Raising a lower bound with T1 and T2 operators, a few at a time: 6 electrons in 6 orbitals of formyl cyanide with its C2–H bond stretched to 1.45 Å

Formyl cyanide (C₂HNO, SMILES O=CC#N, with its heavy atoms numbered from the left), with its C2–H bond stretched from 1.11 to 1.45 Å. Bond lengths in Å: O–C2 1.20; C3–N 1.14. We keep 6 electrons in 6 atom-centred combinations of RHF/cc-pVDZ orbitals, and freeze the other 22. They are 1 = p(O), 2 = p(C2), 3 = sp(C2→H), 4 = s(H), 5 = p(C3), 6 = p(N).

Let a_p and b_p remove an up and a down electron from orbital p, and E_pq = a_p†a_q + b_p†b_q. Then H = Σ h_pq E_pq + ½ Σ (pq|rs) (E_pq E_rs − δ_qr E_ps) is defined by these rounded integrals, with h_pq = h_qp and (pq|rs) = (qp|rs) = (rs|pq). Any others are set to zero. That can drop small repulsion integrals, apart from their mean field, which we add to h. With that and the rounding, this H is only a model of the active space. Energies are in millihartree.
h11 = −2041, h22 = −2207, h33 = −2350, h44 = −1803, h55 = −1816, h66 = −1558, h12 = −154, h15 = 13, h16 = −8, h25 = −103, h26 = 21, h34 = −237, h56 = −189
(11|11) = 823, (11|22) = 385, (11|33) = 353, (11|44) = 235, (11|55) = 216, (11|66) = 152, (22|22) = 653, (22|33) = 604, (22|44) = 323, (22|55) = 317, (22|66) = 195, (33|33) = 763, (33|44) = 418, (33|55) = 302, (33|66) = 192, (44|44) = 698, (44|55) = 211, (44|66) = 154, (55|55) = 647, (55|66) = 389, (66|66) = 756
(12|12) = 7, (13|13) = 2, (23|23) = 64, (24|24) = 3, (25|25) = 3, (34|34) = 12, (35|35) = 2, (56|56) = 8
(11|12) = −13, (11|15) = 2, (11|16) = 2, (11|25) = −5, (11|34) = −20, (11|56) = −3, (22|12) = −6, (22|25) = −8, (22|26) = 5, (22|34) = −13, (22|56) = −7, (33|12) = −14, (33|25) = −10, (33|26) = 5, (33|56) = −7, (44|12) = −5, (44|25) = −2, (44|34) = 14, (44|56) = −2, (55|12) = −4, (55|15) = 4, (55|25) = −7, (55|34) = −2, (55|56) = −7, (66|16) = 2, (66|25) = −7, (66|26) = 3, (66|56) = −12
(13|23) = −7, (23|24) = 2, (23|35) = −4

E₀ is the lowest energy of this finite-basis H for 6 electrons with total spin 0. ⟨H⟩ is linear in the moments γ_pq = ⟨E_pq⟩ and Γ(pq|rs) = ⟨E_pq E_rs⟩ − δ_qr γ_ps, the spin-free one- and two-electron reduced density matrices (RDMs). As H is real, we can take the state to be real, with γ_pq = γ_qp and Γ(pq|rs) = Γ(rs|pq) = Γ(qp|sr). Minimizing ⟨H⟩ over all values of the moments that meet a chosen set of necessary conditions is a semidefinite program, and gives a lower bound (the variational 2-RDM method, or bootstrap).

Our operators are the excitations E_pq, the triplet excitations M_pq = √6 b_p†a_q, the singlet pairs S_pq = b_q a_p + b_p a_q, the triplet pairs T_pq = √6 a_q a_p, the hole pairs S† and T†, and c_p = √2 a_p and c†. The square roots only clear fractions. Averaging a state over all directions of its spin leaves γ and Γ unchanged, so we always do so, for trial states too. Then γ and Γ determine the averages of our operators' products, through ⟨a_p†a_q⟩ = γ_pq/2, ⟨a_p†b_r†b_s a_q⟩ = [2Γ(pq|rs) + Γ(ps|rq)]/6 and ⟨a_p†a_r†a_s a_q⟩ = [Γ(pq|rs) − Γ(ps|rq)]/6, and the same with a and b exchanged.

The N-representability conditions that we impose are:
- Sum rules, two for the number of electrons and one for the total spin: Σ γ_pp = 6, Σ_r Γ(pq|rr) = 5γ_pq and Σ_r Γ(pr|rq) = −γ_pq.
- The square O†O has ⟨O†O⟩ ≥ 0 for every real combination O of the operators in a chosen basis, so that their moment matrix ⟨A†B⟩ is positive semidefinite. It has a block for each type of operator, and the constant 1 counts as type E. Complete blocks give the P (S, T), Q (S†, T†) and G (E, M) conditions.

For a cubic operator O, the three-body terms cancel in the anticommutator {O†, O} = O†O + OO†, which we take as its square. So ⟨{O†, O}⟩ ≥ 0 is one more condition on the same moments (Erdahl). Cubic operators in the basis get blocks of their own, with entries ⟨{A†, B}⟩. The blocks Ec and Ma hold the products E_pq c_r (spin 1/2) and M_pq a_r (spin 3/2), and if complete they give the T2 condition. Sc and Ta hold S_pq c_r (spin 1/2) and T_pq a_r (spin 3/2), and give T1. Not all are independent, as S_pq c_r + S_qr c_p + S_rp c_q = 0. As in the T2′ condition, block Ec can also take linear operators L′ and L″, through ⟨(O + L′)†(O + L′) + (O + L″)(O + L″)†⟩ ≥ 0.

This H is small enough to diagonalize, so we do that first. To make a trial state, we take the main kets of the exact lowest state, and optimize and round their amplitudes. This trial state, which we don't normalize, gives an upper bound. In its kets, pq creates the singlet pair a_p†b_q† + a_q†b_p†, and pp creates a_p†b_p†.
ψ = 200|12 34 56⟩ + 187|11 34 56⟩ + 174|11 33 56⟩ + 159|12 33 56⟩ + 151|12 34 66⟩ + 143|12 34 55⟩ + 137|11 34 55⟩ + 130|12 44 56⟩ + 125|12 33 66⟩ + 124|11 34 66⟩ + 122|11 33 55⟩ + 120|11 33 66⟩ + 114|11 44 56⟩ + 110|12 33 55⟩ + 97|12 44 55⟩ + 94|12 44 66⟩ + 89|22 34 56⟩ + 87|11 44 55⟩ + 72|11 44 66⟩ + 68|22 34 66⟩ + 67|22 33 56⟩ + 65|22 44 56⟩ + 58|22 34 55⟩ + 54|22 33 66⟩ − 48|16 22 34⟩ + 48|22 44 66⟩ + 47|11 26 34⟩ + 44|22 44 55⟩ + 43|22 33 55⟩ − 41|16 34 55⟩ + 38|11 26 33⟩ − 38|16 22 44⟩ − 38|16 33 55⟩ − 35|16 22 33⟩ + 33|11 26 44⟩ + 30|11 25 34⟩ + 30|15 33 66⟩ + 30|15 34 66⟩ − 28|15 22 34⟩ − 24|16 44 55⟩ + 23|11 25 33⟩ − 23|15 22 44⟩ + 22|11 25 44⟩ − 19|15 22 33⟩ − 19|16 25 34⟩ + 17|15 44 66⟩ + 16|14 23 56⟩ − 15|16 25 33⟩ − 15|26 34 55⟩ − 13|16 25 44⟩ + 12|25 34 66⟩ − 12|26 33 55⟩ − 11|11 22 56⟩ + 11|14 23 66⟩ + 11|25 33 66⟩ + 10|14 23 55⟩ − 9|26 44 55⟩ − 8|11 22 55⟩ − 8|11 22 66⟩ + 8|25 44 66⟩ + 2|11 22 34⟩ + 2|11 23 46⟩
Its energy is U ≈ −8330.242, and its correlation energy, counted from the determinant of its most occupied natural orbitals, is 86. The orbitals hold 1.23, 0.79, 1.09, 0.91, 0.98 and 1.00 electrons. By the gap we mean U minus the lower bound, and by a gain or loss a rise or fall of the lower bound. We also use E₀ to judge our progress and decide when to stop.

We start with every linear and quadratic operator in the basis. The bound is then −8334.64.

At each step we look for single operators or small groups that would rule out the current minimizer, and shortlist them, mainly by cheap estimates that use ψ. We try each candidate by solving again, and keep the one that raises the bound most per operator. Those that we show or work through are picked afterwards: the winner, and a sample that favours large gains and violations. Choices are made before rounding, and ties or very near ties are broken arbitrarily. Gains, losses and computed bounds follow from the rounded gaps, so a very small gain or loss shows as zero. Moments, matrix entries, weights and other diagnostics are each rounded from unrounded values, so they can disagree in the last digits, or show as zero when small. Numbers are computed in floating point unless they are called proved. Proved bounds are rounded outwards, and the windows between them come from the printed numbers, as do percentages. By the minimizer we mean the optimal moments, taken near their analytic centre if they aren't unique.

The dual solution is a certificate: it writes ⟨H⟩ as the bound plus nonnegative terms, such as weighted squares. A term's slack is its value in ψ, so the slacks add up to the gap and show where the bound, or ψ, falls short. In a tight certificate, an operator's square can therefore have a large weight only if the operator nearly annihilates ψ. A certificate's split into squares isn't unique, so squares that we quote in different places can come from different splits.

Step 1. The gap is 4.40. We try 12 candidates, and show 5.
Terms with most slack, taking at most one from each block: the square of E23 − 0.95 E41 − 0.75 E32 + 0.5 E14 + … with weight 19 has 1.1; the square of M22 + 0.73 M55 + 0.58 M66 − 0.52 M21 + … with weight 41 has 0.39; the square of S11† − 0.26 S22† + 0.18 S12† + 0.11 S26† + … with weight 64 has 0.24.
(a) The minimizer has Γ(23|32) = −0.487 (−0.462 in ψ; coefficient 64 in ⟨H⟩, counting every term with this moment). For A = S23c4 and B = S24c3,
⟨{A†, A}⟩ = 4 − 2γ22 − 2γ33 − 2γ44 + 2Γ(22|33) + Γ(22|44) + 2Γ(23|32) + Γ(33|44) = 0.495
⟨{A†, B}⟩ = −2 + γ22 + γ33 + γ44 − Γ(22|33) − Γ(22|44) − Γ(23|32) − Γ(24|42) + Γ(34|43) = 0.636, ⟨{B†, B}⟩ = 4 − 2γ22 − 2γ33 − 2γ44 + Γ(22|33) + 2Γ(22|44) + 2Γ(24|42) + Γ(33|44) = 0.777
So O = A − 0.8B has ⟨{O†, O}⟩ = −0.025, against 0.0093 in ψ.
Adding S23c4 and S24c3 gains 0.49, though neither helps alone.
(b) The minimizer has Γ(23|32) = −0.487 (−0.462 in ψ; coefficient 64 in ⟨H⟩). For A = E23c4 and B = E24c3,
⟨{A†, A}⟩ = 2γ22 − Γ(22|44) + 2Γ(23|32) + Γ(33|44) = 0.496
⟨{A†, B}⟩ = −γ22 − Γ(23|32) − Γ(24|42) + Γ(34|43) = 0.636, ⟨{B†, B}⟩ = 2γ22 − Γ(22|33) + 2Γ(24|42) + Γ(33|44) = 0.778
So O = A − 0.8B has ⟨{O†, O}⟩ = −0.024, against 0.012 in ψ.
Adding E23c4 and E24c3 gains 0.46, though neither helps alone.
(c) The minimizer has Γ(34|43) = 0.636 (0.628 in ψ; coefficient 12 in ⟨H⟩) and Γ(23|32) = −0.487 (−0.462 in ψ; coefficient 64 in ⟨H⟩). For A = M33a4 and B = M22a4,
⟨{A†, A}⟩ = 3γ33 − 3Γ(33|33) − Γ(33|44) − 2Γ(34|43) = 0.000
⟨{A†, B}⟩ = −Γ(22|33) − 2Γ(23|32) = 0.141, ⟨{B†, B}⟩ = 3γ22 − 3Γ(22|22) − Γ(22|44) − 2Γ(24|42) = 1.79
So O = A − 0.1B has ⟨{O†, O}⟩ = −0.010, against 0.0076 in ψ.
Adding M22a4 and M33a4 gains 0.53, though neither helps alone.
Gains from other candidates: M13a4 → 0.01; M21a3, M22a4 and M33a4 → 0.68.
We keep M22a4 and M33a4. The new certificate has M22a4 in the square of M33a4 − 0.07 M22a4, with weight 79, and its cross terms with M22a4 supply 23 of the coefficient 64 of Γ(23|32) in ⟨H⟩.

Step 2. The gap is 3.87. We try 30 candidates, and show 8.
Slack in each block or other part of the certificate, leaving out any that rounds to zero: E 1.87, M 0.59, S 0.41, S† 0.47, T 0.06, T† 0.17, Ma 0.30.
(a) The minimizer has Γ(23|23) = −0.022 (−0.009 in ψ; coefficient 64 in ⟨H⟩). For A = S33c4 and B = S22c4,
⟨{A†, A}⟩ = 8 − 8γ33 − 4γ44 + 4Γ(33|33) + 4Γ(33|44) = 0.0004
⟨{A†, B}⟩ = 4Γ(23|23) = −0.089, ⟨{B†, B}⟩ = 8 − 8γ22 − 4γ44 + 4Γ(22|22) + 4Γ(22|44) = 1.64
So O = A + 0.05B has ⟨{O†, O}⟩ = −0.0044, against 0.0027 in ψ.
Adding S22c4 and S33c4 gains 0.23, though neither helps alone.
(b) The minimizer has Γ(16|61) = −0.487 (−0.516 in ψ; coefficient 0 in ⟨H⟩) and Γ(13|64) = 0.010 (−0.001 in ψ; coefficient 0 in ⟨H⟩). For A = T15a6 and B = T34a5,
⟨{A†, A}⟩ = 6 − 3γ11 − 3γ55 − 3γ66 + Γ(11|55) + Γ(11|66) − Γ(15|51) − Γ(16|61) + Γ(55|66) − Γ(56|65) = 0.003
⟨{A†, B}⟩ = −Γ(13|64) + Γ(14|63) = −0.012, ⟨{B†, B}⟩ = 6 − 3γ33 − 3γ44 − 3γ55 + Γ(33|44) + Γ(33|55) − Γ(34|43) − Γ(35|53) + Γ(44|55) − Γ(45|54) = 0.004
So O = A + B has ⟨{O†, O}⟩ = −0.017, against 0.0045 in ψ.
Adding T15a6 and T34a5 gains 0.01.
(c) The minimizer has Γ(23|32) = −0.480 (−0.462 in ψ; coefficient 64 in ⟨H⟩). For A = M33a4, B = M21a3, C = M22a4 and D = M21a4,
⟨{A†, A}⟩ = 3γ33 − 3Γ(33|33) − Γ(33|44) − 2Γ(34|43) = 0.0092
⟨{A†, B}⟩ = Γ(12|34) + 2Γ(14|32) = 0.0659, ⟨{B†, B}⟩ = 3γ22 − 2Γ(11|22) + Γ(11|33) − Γ(12|21) − Γ(13|31) − 2Γ(22|33) − Γ(23|32) = 1.224
⟨{A†, C}⟩ = −Γ(22|33) − 2Γ(23|32) = 0.128, ⟨{B†, C}⟩ = Γ(12|34) − Γ(14|32) = 1.297, ⟨{C†, C}⟩ = 3γ22 − 3Γ(22|22) − Γ(22|44) − 2Γ(24|42) = 1.793
⟨{A†, D}⟩ = −Γ(12|33) − 2Γ(13|32) = 0.026, ⟨{B†, D}⟩ = Γ(11|34) − Γ(13|41) − 2Γ(22|34) − Γ(23|42) = 0.625, ⟨{C†, D}⟩ = −3Γ(12|22) + Γ(12|44) − Γ(14|42) = 0.308, ⟨{D†, D}⟩ = 3γ22 − 2Γ(11|22) + Γ(11|44) − Γ(12|21) − Γ(14|41) − 2Γ(22|44) − Γ(24|42) = 0.90
So O = A + 0.3B − 0.24C − 0.13D has ⟨{O†, O}⟩ = −0.0071, against 0.0066 in ψ.
Adding M21a3 and M21a4 gains 0.36, and separately they gain 0.15 and 0.00.
Gains from other candidates: M12a3 → 0.17; M21a3 → 0.15; M23a5 → 0.02; M52a3 → 0.01; M62a4 → 0.02.
We keep M21a3 and M21a4. The new certificate has M21a3 in the square of M33a4 − 0.16 M22a4 + 0.15 M21a3 − 0.07 M21a4, with weight 81, and its cross terms with M21a3 supply 1.7 of the coefficient 4 of Γ(23|42) in ⟨H⟩.

Step 3. The gap is 3.51. We try 30 candidates, and show 10.
(a) The minimizer has Γ(25|43) = 0.258 (0.228 in ψ; coefficient 0 in ⟨H⟩) and Γ(11|33) = 1.363 (1.356 in ψ). For A = M31a2, B = M41a5, C = M21a4 and D = M51a4,
⟨{A†, A}⟩ = 3γ33 + Γ(11|22) − 2Γ(11|33) − Γ(12|21) − Γ(13|31) − 2Γ(22|33) − Γ(23|32) = 0.0964
⟨{A†, B}⟩ = −Γ(23|45) − 2Γ(25|43) = −0.4010, ⟨{B†, B}⟩ = 3γ44 − 2Γ(11|44) + Γ(11|55) − Γ(14|41) − Γ(15|51) − 2Γ(44|55) − Γ(45|54) = 1.672
⟨{A†, C}⟩ = −3Γ(23|24) = 0.075, ⟨{B†, C}⟩ = −3Γ(24|54) = −0.007, ⟨{C†, C}⟩ = 3γ22 − 2Γ(11|22) + Γ(11|44) − Γ(12|21) − Γ(14|41) − 2Γ(22|44) − Γ(24|42) = 0.91
⟨{A†, D}⟩ = −Γ(23|54) − 2Γ(24|53) = −0.04, ⟨{B†, D}⟩ = −3Γ(45|45) = 0.00, ⟨{C†, D}⟩ = 3γ25 − 2Γ(11|25) − Γ(12|51) − Γ(24|45) − 2Γ(25|44) = −0.05, ⟨{D†, D}⟩ = 3γ55 + Γ(11|44) − 2Γ(11|55) − Γ(14|41) − Γ(15|51) − 2Γ(44|55) − Γ(45|54) = 1.52
So O = A + 0.24B − 0.1C + 0.02D has ⟨{O†, O}⟩ = −0.0061, against 0.013 in ψ.
Adding M31a2, M41a5 and M51a4 gains 0.21, and separately they gain 0.03, 0.01 and 0.04.
(b) The minimizer has Γ(25|52) = −0.272 (−0.301 in ψ; coefficient 3 in ⟨H⟩) and γ22 = 0.794 (0.790 in ψ). For A = T25a6,
⟨{A†, A}⟩ = 6 − 3γ22 − 3γ55 − 3γ66 + Γ(22|55) + Γ(22|66) − Γ(25|52) − Γ(26|62) + Γ(55|66) − Γ(56|65) = −0.00042
So O = A has ⟨{O†, O}⟩ = −0.00042, against 0.000019 in ψ.
Adding T25a6 gains 0.01.
(c) The minimizer has Γ(14|23) = 0.025 (0.010 in ψ; coefficient 0 in ⟨H⟩). For A = S33c4, B = S23c1 and C = S11c3,
⟨{A†, A}⟩ = 8 − 8γ33 − 4γ44 + 4Γ(33|33) + 4Γ(33|44) = 0.000
⟨{A†, B}⟩ = 2Γ(14|23) = 0.050, ⟨{B†, B}⟩ = 4 − 2γ11 − 2γ22 − 2γ33 + Γ(11|22) + Γ(11|33) + 2Γ(22|33) + 2Γ(23|32) = 0.55
⟨{A†, C}⟩ = −4Γ(13|14) = 0.052, ⟨{B†, C}⟩ = 2γ12 − 2Γ(11|12) − 2Γ(12|33) − 2Γ(13|32) = −0.38, ⟨{C†, C}⟩ = 8 − 8γ11 − 4γ33 + 4Γ(11|11) + 4Γ(11|33) = 1.57
So O = A − 0.1B − 0.06C has ⟨{O†, O}⟩ = −0.010, against 0.0032 in ψ.
Adding S11c3, S23c1 and S33c4 gains 0.41, though none of them helps alone.
Gains from other candidates: M23a5 → 0.04; M31a2 and M41a5 → 0.18; M53a6 → 0.07; M54a5 → 0.05; M61a3 → 0.03; S11c3, S22c4 and S33c4 → 0.34; S22c4 and S33c4 → 0.26.
We keep S11c3, S23c1 and S33c4. The new certificate has S11c3 in the square of S33c4 − 0.09 S23c1 − 0.04 S11c3, with weight 70.

Step 4. The gap is 3.10. We try 48 candidates, and show 5.
The off-diagonal moments that lower the minimizer's energy most, relative to ψ, are γ25 = 0.236 (0.223 in ψ; coefficient −206 in ⟨H⟩), Γ(23|32) = −0.475 (−0.462 in ψ; coefficient 64 in ⟨H⟩) and Γ(23|23) = −0.019 (−0.009 in ψ; coefficient 64 in ⟨H⟩).
Gains from some candidates: M12a3 → 0.08; M64a6 → 0.04; S44c3 → 0.04; T12a5 and T12a6 → 0.04; T23a4 and T34a5 → 0.02.
A larger group can help where its members can't. So when progress is slow, we may also add many of a block's operators at once, and repeatedly drop those that the certificate needs least. Of the groups along the way that are small enough for one step (never over 14) and keep over 15% of the gain that the pruning starts with, we take the one that gains most per operator. Blocks that are hardly violated or lack fewer than four operators are left out. A dash means that the operators added gain too little to be worth pruning, or that pruning left no such group. In blocks Ec, Ma and Sc the pruning starts from only 64 of the missing operators.
block | lowest eigenvalue if complete | missing operators | gain from all | group left by pruning | its gain | per operator
Ec | −0.059 | 228 | 2.93 | – | – | –
Ma | −0.036 | 86 | 2.12 | M11a3, M22a5, M23a5, M51a4, M52a6, M65a6 | 0.35 | 0.058
Sc | −0.042 | 87 | 2.26 | S11c2, S11c6, S14c3, S15c2, S15c6, S16c2, S16c5, S22c1, S25c1, S26c1, S26c5, S55c1, S55c2, S66c2 | 0.75 | 0.054
Ta | −0.017 | 20 | 0.18 | – | – | –
We keep M12a3, which takes two electrons from p(C2) and sp(C2→H) and puts one into p(O).

In tables, O combines the new operators, and perhaps some already in the basis, so that its square has a negative average at the minimizer.

Step 5. The gap is 3.02. We try 48 candidates, and show 8.
Terms with most slack: the square of E66 + 0.9 E44 + 0.57 E55 − 1.98 + … with weight 175 has 0.38; the square of M56 − 0.94 M65 + 0.85 M66 + 0.52 M12 + … with weight 19 has 0.20.
add | O | ⟨{O†, O}⟩ | in ψ | gain
M13a4 | M13a4 | −0.0010 | 0.0018 | 0.00
M23a5 | M33a4 + 0.24 M21a3 − 0.23 M22a4 − 0.1 M21a4 − 0.05 M23a5 | −0.0015 | 0.0032 | 0.05
M54a5 | M33a4 − 0.2 M22a4 + 0.16 M21a3 − 0.07 M12a3 − 0.07 M21a4 + 0.03 M54a5 | −0.0014 | 0.0019 | 0.06
M53a6 | M33a4 + 0.18 M21a3 − 0.17 M22a4 − 0.1 M21a4 + 0.04 M53a6 | −0.00066 | 0.0032 | 0.06
S25c4 | S33c4 − 0.1 S23c1 − 0.04 S11c3 − 0.04 S25c4 | −0.0014 | 0.0039 | 0.05
T12a5, T12a6 | T12a5 − 0.9 T12a6 | −0.021 | 0.0065 | 0.03
T13a4, T34a5, T34a6 | T34a5 + T34a6 − 0.4 T13a4 | −0.028 | 0.0074 | 0.05
T34a5, T34a6 | T34a6 + 0.9 T34a5 | −0.021 | 0.0065 | 0.03
We keep M54a5, which takes two electrons from s(H) and p(C3) and puts one into p(C3).

Step 6. The gap is 2.957. We try 50 candidates, and show 6.
Gains from some candidates: M23a5 → 0.046; S15c3, S55c4 and S56c3 → 0.049; S22c3 → 0.047; S25c4 → 0.049; T12a5 and T12a6 → 0.033; T34a5 and T34a6 → 0.033.
We again add many operators at once and prune them. In blocks Ec, Ma and Sc the pruning starts from only 64 of the missing operators.
block | lowest eigenvalue if complete | missing operators | gain from all | group left by pruning | its gain | per operator
Ec | −0.070 | 228 | 2.792 | – | – | –
Ma | −0.035 | 84 | 1.980 | M11a6, M12a6, M21a5, M21a6, M22a6, M23a5, M25a6, M33a6, M34a6, M43a6, M44a6, M51a2, M51a6 | 0.265 | 0.020
Sc | −0.045 | 87 | 2.146 | S11c2, S11c5, S11c6, S14c3, S22c1, S22c5, S23c4, S24c3, S25c6, S26c1, S26c5, S55c1 | 0.697 | 0.058
Ta | −0.016 | 20 | 0.204 | T12a3, T12a5, T13a6, T23a4, T23a5, T24a5, T24a6, T34a5, T34a6, T35a6, T45a6 | 0.132 | 0.012
We keep S11c2, S11c5, S11c6, S14c3, S22c1, S22c5, S23c4, S24c3, S25c6, S26c1, S26c5 and S55c1.

Step 7. The gap is 2.260. We try 34 candidates, and show 9.
Slack by part: E 0.94, M 0.33, S 0.11, S† 0.18, T 0.14, T† 0.05, Ma 0.10, Sc 0.41.
Terms with most slack: the square of E44 − 0.82 E33 − 0.72 E22 + 1.26 + … with weight 107 has 0.33; the square of S23c4 − 0.86 S11c2 − 0.8 S24c3 − 0.3 S22c1 + … with weight 25 has 0.20; the square of M12 − 0.88 M11 − 0.76 M44 − 0.7 M55 + … with weight 14 has 0.11.
(a) The minimizer has γ22 = 0.794 (0.790 in ψ) and Γ(11|11) = 0.5726 (0.5758 in ψ). For A = S11c2, B = S12c5, C = S22c5 and D = S14c3,
⟨{A†, A}⟩ = 8 − 8γ11 − 4γ22 + 4Γ(11|11) + 4Γ(11|22) = 0.0748
⟨{A†, B}⟩ = 2γ15 − 2Γ(11|15) + 2Γ(12|25) = 0.3958, ⟨{B†, B}⟩ = 4 − 2γ11 − 2γ22 − 2γ55 + 2Γ(11|22) + Γ(11|55) + 2Γ(12|21) + Γ(22|55) = 2.477
⟨{A†, C}⟩ = −4Γ(12|15) = 0.0277, ⟨{B†, C}⟩ = −4γ12 + 4Γ(12|22) + 2Γ(12|55) = −0.613, ⟨{C†, C}⟩ = 8 − 8γ22 − 4γ55 + 4Γ(22|22) + 4Γ(22|55) = 1.30
⟨{A†, D}⟩ = 2Γ(14|23) = 0.027, ⟨{B†, D}⟩ = Γ(24|53) = 0.02, ⟨{C†, D}⟩ = 0, ⟨{D†, D}⟩ = 4 − 2γ11 − 2γ33 − 2γ44 + Γ(11|33) + 2Γ(11|44) + 2Γ(14|41) + Γ(33|44) = 0.51
So O = A − 0.2B − 0.11C − 0.05D has ⟨{O†, O}⟩ = −0.0028, against 0.0044 in ψ.
Adding S12c5 gains 0.221.
(b) The minimizer has Γ(23|32) = −0.476 (−0.462 in ψ; coefficient 64 in ⟨H⟩) and Γ(22|33) = 0.831 (0.836 in ψ). For A = S23c4, B = S24c3 and C = S44c1,
⟨{A†, A}⟩ = 4 − 2γ22 − 2γ33 − 2γ44 + 2Γ(22|33) + Γ(22|44) + 2Γ(23|32) + Γ(33|44) = 0.51105
⟨{A†, B}⟩ = −2 + γ22 + γ33 + γ44 − Γ(22|33) − Γ(22|44) − Γ(23|32) − Γ(24|42) + Γ(34|43) = 0.62221, ⟨{B†, B}⟩ = 4 − 2γ22 − 2γ33 − 2γ44 + Γ(22|33) + 2Γ(22|44) + 2Γ(24|42) + Γ(33|44) = 0.7609
⟨{A†, C}⟩ = −2Γ(12|43) − 2Γ(13|42) = −0.7196, ⟨{B†, C}⟩ = 2Γ(13|42) = −0.8399, ⟨{C†, C}⟩ = 8 − 4γ11 − 8γ44 + 4Γ(11|44) + 4Γ(44|44) = 1.286
So O = A − 0.7B + 0.1C has ⟨{O†, O}⟩ = −0.00068, against 0.0049 in ψ.
Adding S44c1 gains 0.082.
Gains from other candidates: M23a5 → 0.045; S12c6 → 0.058; S13c4, S35c4 and S45c3 → 0.231; S15c2 → 0.106; S22c6 → 0.051; S35c4 and S45c3 → 0.090; T25a6 and T34a6 → 0.086.
We keep S12c5, which takes three electrons from p(O), p(C2) and p(C3). The new certificate has S12c5 in the square of S11c2 − 0.43 S23c4 + 0.37 S24c3 − 0.19 S12c5 + …, with weight 40.

Step 8. The gap is 2.039. We try 33 candidates, and show 8.
add | O | ⟨{O†, O}⟩ | in ψ | gain
M23a5 | M33a4 − 0.25 M22a4 + 0.22 M21a3 − 0.1 M21a4 − 0.06 M12a3 − 0.04 M23a5 | −0.0012 | 0.0024 | 0.037
S13c4, S35c4, S45c3 | S14c3 − S35c4 + S45c3 − 0.8 S13c4 | −0.033 | 0.016 | 0.175
S15c2 | S22c1 − 0.6 S15c2 + 0.57 S22c5 − 0.5 S26c5 − 0.33 S11c5 − 0.2 S55c1 | −0.0040 | 0.011 | 0.095
S16c2 | S26c5 − 0.7 S25c6 − 0.63 S23c4 + 0.5 S24c3 − 0.44 S16c2 − 0.15 S11c6 | −0.0020 | 0.0073 | 0.042
S25c1 | S11c2 + 0.5 S22c1 + 0.27 S25c1 − 0.1 S26c1 − 0.06 S14c3 | −0.0023 | 0.0047 | 0.095
S33c1 | S23c4 − 0.7 S24c3 + 0.1 S14c3 + 0.1 S33c1 | −0.0029 | 0.0034 | 0.084
S66c5 | S66c5 + 0.28 S25c6 − 0.04 S11c5 + 0.02 S12c5 | −0.0015 | 0.0015 | 0.014
T13a4 | T13a4 | −0.0027 | 0.00002 | 0.023
We keep S15c2, which takes three electrons from p(O), p(C2) and p(C3).

Step 9. The gap is 1.944. We try 31 candidates, and show 9.
add | O | ⟨{O†, O}⟩ | in ψ | gain
M11a4 | M33a4 − 0.14 M12a3 − 0.13 M22a4 + 0.08 M11a4 + 0.08 M21a3 + 0.01 M54a5 | −0.00064 | 0.0011 | 0.018
M23a5 | M33a4 − 0.25 M22a4 + 0.2 M21a3 − 0.08 M21a4 − 0.06 M12a3 − 0.04 M23a5 | −0.00078 | 0.0029 | 0.028
M63a5 | M33a4 + 0.21 M21a3 − 0.21 M22a4 + 0.124 M63a5 − 0.106 M21a4 + 0.1 M54a5 | −0.000094 | 0.0043 | 0.019
S16c2 | S23c4 − 0.8 S24c3 − 0.7 S26c1 + 0.5 S16c2 + 0.3 S55c1 + 0.06 S14c3 | −0.0026 | 0.017 | 0.065
S16c5 | S15c2 − 0.9 S11c2 + 0.52 S12c5 − 0.2 S16c5 + 0.1 S11c5 | −0.0046 | 0.0066 | 0.065
S33c1 | S23c4 − 0.7 S24c3 + 0.1 S14c3 + 0.1 S33c1 | −0.0027 | 0.0034 | 0.103
S44c3 | S33c4 − 0.9 S44c3 − 0.1 S23c1 | −0.0064 | 0.0036 | 0.055
S55c6 | S11c2 − 0.5 S15c2 − 0.4 S12c5 + 0.3 S55c6 − 0.12 S22c5 + 0.07 S25c6 | −0.0015 | 0.0049 | 0.035
T12a6, T25a6 | T25a6 − 0.5 T12a6 | −0.0045 | 0.0013 | 0.025
We keep S33c1, which takes three electrons from p(O) and sp(C2→H).

Step 10. The gap is 1.841. We try 32 candidates, and show 14.
(a) The minimizer has Γ(13|31) = −0.617 (−0.631 in ψ; coefficient 2 in ⟨H⟩) and Γ(11|44) = 1.089 (1.095 in ψ). For A = T13a4 and B = T34a5,
⟨{A†, A}⟩ = 6 − 3γ11 − 3γ33 − 3γ44 + Γ(11|33) + Γ(11|44) − Γ(13|31) − Γ(14|41) + Γ(33|44) − Γ(34|43) = −0.0011
⟨{A†, B}⟩ = −3γ15 − Γ(13|35) − Γ(14|45) + Γ(15|33) + Γ(15|44) = 0.0050, ⟨{B†, B}⟩ = 6 − 3γ33 − 3γ44 − 3γ55 + Γ(33|44) + Γ(33|55) − Γ(34|43) − Γ(35|53) + Γ(44|55) − Γ(45|54) = 0.007
So O = A − 0.5B has ⟨{O†, O}⟩ = −0.0044, against 0.0013 in ψ.
Adding T13a4 and T34a5 gains 0.016, and separately they gain 0.003 and 0.000.
(b) The minimizer has Γ(34|44) = 0.4161 (0.4178 in ψ; coefficient 28 in ⟨H⟩). For A = S33c4, B = S44c3 and C = S23c1,
⟨{A†, A}⟩ = 8 − 8γ33 − 4γ44 + 4Γ(33|33) + 4Γ(33|44) = 0.0025
⟨{A†, B}⟩ = 4γ34 − 4Γ(33|34) − 4Γ(34|44) = 0.0038, ⟨{B†, B}⟩ = 8 − 4γ33 − 8γ44 + 4Γ(33|44) + 4Γ(44|44) = 0.0018
⟨{A†, C}⟩ = 2Γ(14|23) = 0.030, ⟨{B†, C}⟩ = −2Γ(14|24) = −0.013, ⟨{C†, C}⟩ = 4 − 2γ11 − 2γ22 − 2γ33 + Γ(11|22) + Γ(11|33) + 2Γ(22|33) + 2Γ(23|32) = 0.55
So O = A − 0.9B − 0.1C has ⟨{O†, O}⟩ = −0.0057, against 0.0036 in ψ.
Adding S44c3 gains 0.056.
Gains from other candidates: M23a5 → 0.025; S12c6 → 0.046; S13c4, S35c4 and S45c3 → 0.160; S22c6 → 0.043; S33c2 → 0.054; S35c4 → 0.008; S35c4, S44c2 and S45c3 → 0.120; S36c4 → 0.032; S44c1 → 0.046; S55c2 → 0.050; S55c6 → 0.037; S56c1 → 0.040.
We keep S44c3, which takes three electrons from sp(C2→H) and s(H). The new certificate has S44c3 in the square of S33c4 − 0.68 S44c3 − 0.09 S23c1 − 0.04 S11c3, with weight 13, and its cross terms with S44c3 supply −74 of the coefficient −474 of γ34 in ⟨H⟩.

Step 11. The gap is 1.785. We try 30 candidates, and show 8.
add | O | ⟨{O†, O}⟩ | in ψ | gain
M13a6, M23a5 | M33a4 + 0.2 M21a3 − 0.2 M22a4 − 0.1 M21a4 − 0.08 M23a5 − 0.05 M13a6 | −0.0012 | 0.0027 | 0.038
S16c2 | S26c1 − 0.8 S11c2 − 0.8 S16c2 + 0.5 S15c2 − 0.4 S55c1 + 0.35 S12c5 | −0.0072 | 0.014 | 0.043
S22c3 | S33c4 − 0.6 S44c3 − 0.1 S22c3 + 0.05 S11c3 | −0.0022 | 0.0016 | 0.030
S33c2 | S22c1 + 0.34 S22c5 + 0.09 S12c5 − 0.07 S24c3 − 0.06 S25c6 + 0.04 S33c2 | −0.00020 | 0.0032 | 0.067
S33c5 | S23c4 − 0.6 S24c3 + 0.18 S33c1 + 0.14 S14c3 + 0.06 S33c5 | −0.0034 | 0.0017 | 0.053
S44c1 | S22c1 + 0.5 S33c1 − 0.5 S44c1 + 0.2 S11c5 + 0.2 S14c3 + 0.14 S22c5 | −0.0054 | 0.0073 | 0.047
S66c5 | S66c5 + 0.7 S25c6 − 0.65 S26c5 + 0.5 S26c1 − 0.2 S55c1 + 0.12 S11c6 | −0.0038 | 0.0033 | 0.020
T12a6, T25a6, T34a6 | T25a6 − 0.6 T12a6 + 0.5 T34a6 | −0.0079 | 0.0013 | 0.034
We keep S33c2, which takes three electrons from p(C2) and sp(C2→H).

Step 12. The gap is 1.718. We try 31 candidates, and show 8.
add | O | ⟨{O†, O}⟩ | in ψ | gain
S11c4, S22c4, S26c3 | S33c4 − S44c3 + 0.1 S22c4 − 0.1 S26c3 − 0.07 S11c4 | −0.0067 | 0.010 | 0.073
S16c2 | S26c1 − 0.8 S16c2 − 0.7 S11c2 + 0.5 S15c2 − 0.4 S55c1 + 0.35 S12c5 | −0.0071 | 0.013 | 0.035
S25c3 | S33c4 − 0.4 S44c3 + 0.06 S25c3 − 0.05 S23c1 | −0.0024 | 0.0054 | 0.048
S26c4 | S33c4 − 0.7 S44c3 − 0.1 S23c1 + 0.05 S26c4 − 0.04 S11c3 | −0.0022 | 0.0029 | 0.024
S33c5 | S23c4 − 0.6 S24c3 + 0.15 S33c1 − 0.08 S33c2 + 0.06 S33c5 | −0.0026 | 0.0036 | 0.058
S44c1 | S22c1 + 0.6 S33c1 − 0.6 S44c1 + 0.3 S11c5 + 0.2 S14c3 − 0.07 S12c5 | −0.0061 | 0.0093 | 0.054
S44c5 | S23c4 − 0.63 S24c3 + 0.15 S33c1 + 0.1 S14c3 + 0.04 S44c5 | −0.0016 | 0.0017 | 0.035
T13a4, T34a5 | T13a4 − 0.5 T34a5 | −0.0044 | 0.0013 | 0.013
We keep S33c5, which takes three electrons from sp(C2→H) and p(C3).

Step 13. The gap is 1.660. We try 32 candidates, and show 12.
Terms with most slack: the square of E55 + 0.97 E66 + 0.67 E22 − 2.51 + … with weight 129 has 0.28; the square of S26c5 + 0.85 S22c1 − 0.75 S25c6 − 0.64 S23c4 + … with weight 11 has 0.10; the square of T56 − 0.16 T26 − 0.11 T25 + 0.06 T15 + … with weight 40 has 0.09.
(a) The minimizer has Γ(25|56) = 0.177 (0.168 in ψ; coefficient 0 in ⟨H⟩) and Γ(66|66) = 0.3298 (0.3325 in ψ). For A = S66c5, B = S25c6 and C = S22c5,
⟨{A†, A}⟩ = 8 − 4γ55 − 8γ66 + 4Γ(55|66) + 4Γ(66|66) = 0.06196
⟨{A†, B}⟩ = 2γ26 − 2Γ(25|56) − 2Γ(26|55) − 2Γ(26|66) = −0.2215, ⟨{B†, B}⟩ = 4 − 2γ22 − 2γ55 − 2γ66 + 2Γ(22|55) + Γ(22|66) + 2Γ(25|52) + Γ(55|66) = 0.8235
⟨{A†, C}⟩ = 4Γ(26|26) = −0.0379, ⟨{B†, C}⟩ = 2γ26 − 2Γ(22|26) + 2Γ(25|56) = 0.361, ⟨{C†, C}⟩ = 8 − 8γ22 − 4γ55 + 4Γ(22|22) + 4Γ(22|55) = 1.31
So O = A + 0.3B − 0.05C has ⟨{O†, O}⟩ = −0.00059, against 0.0017 in ψ.
Adding S66c5 gains 0.010.
(b) The minimizer has Γ(25|33) = 0.249 (0.239 in ψ; coefficient −20 in ⟨H⟩) and Γ(25|44) = 0.214 (0.206 in ψ; coefficient −4 in ⟨H⟩). For A = S23c4, B = S24c3, C = S35c4 and D = S45c3,
⟨{A†, A}⟩ = 4 − 2γ22 − 2γ33 − 2γ44 + 2Γ(22|33) + Γ(22|44) + 2Γ(23|32) + Γ(33|44) = 0.5260
⟨{A†, B}⟩ = −2 + γ22 + γ33 + γ44 − Γ(22|33) − Γ(22|44) − Γ(23|32) − Γ(24|42) + Γ(34|43) = 0.6233, ⟨{B†, B}⟩ = 4 − 2γ22 − 2γ33 − 2γ44 + Γ(22|33) + 2Γ(22|44) + 2Γ(24|42) + Γ(33|44) = 0.746
⟨{A†, C}⟩ = −2γ25 + 2Γ(23|35) + 2Γ(25|33) + Γ(25|44) = 0.0096, ⟨{B†, C}⟩ = γ25 − Γ(23|35) − Γ(24|45) − Γ(25|33) − Γ(25|44) = −0.0032, ⟨{C†, C}⟩ = 4 − 2γ33 − 2γ44 − 2γ55 + Γ(33|44) + 2Γ(33|55) + 2Γ(35|53) + Γ(44|55) = 0.630
⟨{A†, D}⟩ = γ25 − Γ(23|35) − Γ(24|45) − Γ(25|33) − Γ(25|44) = −0.0032, ⟨{B†, D}⟩ = −2γ25 + 2Γ(24|45) + Γ(25|33) + 2Γ(25|44) = −0.0029, ⟨{C†, D}⟩ = −2 + γ33 + γ44 + γ55 − Γ(33|55) + Γ(34|43) − Γ(35|53) − Γ(44|55) − Γ(45|54) = 0.6276, ⟨{D†, D}⟩ = 4 − 2γ33 − 2γ44 − 2γ55 + Γ(33|44) + Γ(33|55) + 2Γ(44|55) + 2Γ(45|54) = 0.635
So O = A − 0.8B − 0.8C + 0.8D has ⟨{O†, O}⟩ = −0.0084, against 0.016 in ψ.
Adding S35c4 and S45c3 gains 0.105, and separately they gain 0.024 and 0.027.
Gains from other candidates: M24a5 and M63a5 → 0.021; S11c4, S22c3 and S22c4 → 0.082; S13c4, S35c4 and S45c3 → 0.155; S22c6 → 0.030; S25c3 → 0.048; S34c5 → 0.023; S44c1 → 0.048; S45c3 → 0.027; S55c2 → 0.038; T12a6 and T25a6 → 0.009.
We keep S35c4 and S45c3.

Steps 14 to 24, showing only what we keep:
step | gap | add | O | ⟨{O†, O}⟩ | in ψ | gain
14 | 1.555 | S55c6 | (no short one found with round coefficients and a sizeable violation) | – | – | 0.056
15 | 1.499 | S44c1 | S22c1 − 0.5 S44c1 + 0.47 S33c1 + 0.3 S11c5 − 0.1 S33c2 − 0.07 S12c5 | −0.0020 | 0.011 | 0.056
16 | 1.443 | S13c4 | S14c3 − 0.62 S13c4 + 0.6 S45c3 − 0.57 S35c4 + 0.17 S33c2 + 0.05 S44c1 | −0.0069 | 0.0063 | 0.045
17 | 1.398 | S55c2 | S55c6 − 0.4 S22c1 + 0.36 S55c2 − 0.3 S22c5 − 0.22 S26c1 + 0.1 S15c2 | −0.0010 | 0.0046 | 0.045
18 | 1.353 | S16c5 | (no short one found with round coefficients and a sizeable violation) | – | – | 0.027
19 | 1.326 | S66c2 | S55c6 + S66c2 − 0.6 S55c2 − 0.3 S11c2 + 0.2 S16c5 + 0.12 S22c5 | −0.0061 | 0.0030 | 0.066
20 | 1.260 | S12c4 | S44c3 − 0.06 S11c3 + 0.06 S12c4 | −0.0015 | 0.0010 | 0.032
21 | 1.228 | S15c6 | S15c6 − 0.77 S16c5 − 0.4 S11c6 − 0.27 S26c1 + 0.13 S55c1 + 0.1 S55c2 | −0.0029 | 0.0023 | 0.032
22 | 1.196 | S66c5 | S66c5 − 0.9 S55c6 − 0.3 S55c2 + 0.24 S25c6 | −0.0038 | 0.0048 | 0.057
23 | 1.139 | S66c1 | (no short one found with round coefficients and a sizeable violation) | – | – | 0.032
24 | 1.107 | S12c6 | (no short one found with round coefficients and a sizeable violation) | – | – | 0.033

At steps 3, 10 and 18 we also tried adding many operators at once and pruning them, but got no better small group. With 40 operators added, the bound is −8331.316 and the gap is 1.074. We stop here, after trying two more steps and undoing them, because they gain little per operator. The first one's best candidate, M12a4, would gain only 0.014. Adding many operators at once and pruning them gives no better small group.

Gains from completing one block: Ec → 0.911; Ma → 0.226; Sc → 0.263; Ta → 0.058.
Completing every cubic block would leave a gap of 0.162.

To see which of the first 18 choices still matter, we take each out of the final basis in turn:
operators | gain when added | loss if removed now
M22a4, M33a4 | 0.53 | 0.086
M21a3, M21a4 | 0.36 | 0.075
S11c3, S23c1, S33c4 | 0.41 | 0.102
M12a3 | 0.08 | 0.067
M54a5 | 0.06 | 0.046
S11c2, S11c5, S11c6, S14c3, S22c1, S22c5, S23c4, S24c3, S25c6, S26c1, S26c5, S55c1 | 0.697 | 1.460
S12c5 | 0.221 | 0.045
S15c2 | 0.095 | 0.060
S33c1 | 0.103 | 0.043
S44c3 | 0.056 | 0.095
S33c2 | 0.067 | 0.037
S33c5 | 0.058 | 0.035
S35c4, S45c3 | 0.105 | 0.199
S55c6 | 0.056 | 0.118
S44c1 | 0.056 | 0.045
S13c4 | 0.045 | 0.075
S55c2 | 0.045 | 0.049
S16c5 | 0.027 | 0.065

The sum-of-squares certificate for the conditions that we chose, rounded to rational numbers and verified in exact arithmetic, proves E₀ ≥ −8331.316. These are some of its main squares:
weight | operator | slack
61 | S11c2 + 0.31 S15c2 − 0.18 S11c5 + 0.16 S22c1 + … | 0.04
22 | S22c1 − 0.47 S15c6 − 0.46 S14c3 − 0.38 S23c4 + … | 0.05
19 | S66c5 − 0.93 S55c6 + 0.4 S14c3 + 0.36 S25c6 + … | 0.06
15 | S23c4 − 0.62 S24c3 + 0.33 S15c6 − 0.27 S16c5 + … | 0.03
14 | S26c5 − 0.65 S25c6 + 0.26 S16c5 − 0.24 S15c6 + … | 0.01
10 | S55c1 − 0.82 S66c1 − 0.67 S26c1 + 0.58 S14c3 + … | 0.04
To see why S23c4 and S24c3 go together, note that (S23c4)†|12 34 56⟩ = (S24c3)†|12 34 56⟩ and (S23c4)†|14 23 56⟩ = −2 (S24c3)†|12 34 56⟩. In ψ, |12 34 56⟩ and |14 23 56⟩ have amplitudes 200 and 16, so they cancel in the adjoint of S23c4 − 0.84 S24c3. Its square averages to 0.0071 in ψ, against 0.54 for S23c4 alone.
Note that (S26c5)†|11 34 56⟩ = (S25c6)†|11 34 56⟩. So this ket of ψ is annihilated by the adjoint of S26c5 − S25c6. Its square averages to 0.19 in ψ, against 0.58 for S26c5 alone.
Note that S66c1|12 34 66⟩ = S55c1|12 34 55⟩. These kets have amplitudes 151 and 143 in ψ, so they cancel in S66c1 − 1.1 S55c1. Its square averages to 0.17 in ψ, against 1.2 for S66c1 alone.

With the trial state, we have proved −8331.316 ≤ E₀ ≤ −8330.241, a window of 1.075, or 1.3% of ψ's correlation energy. Our earlier diagonalization gave E₀ ≈ −8330.345, so the lower bound is off by 0.971 and the upper by 0.104.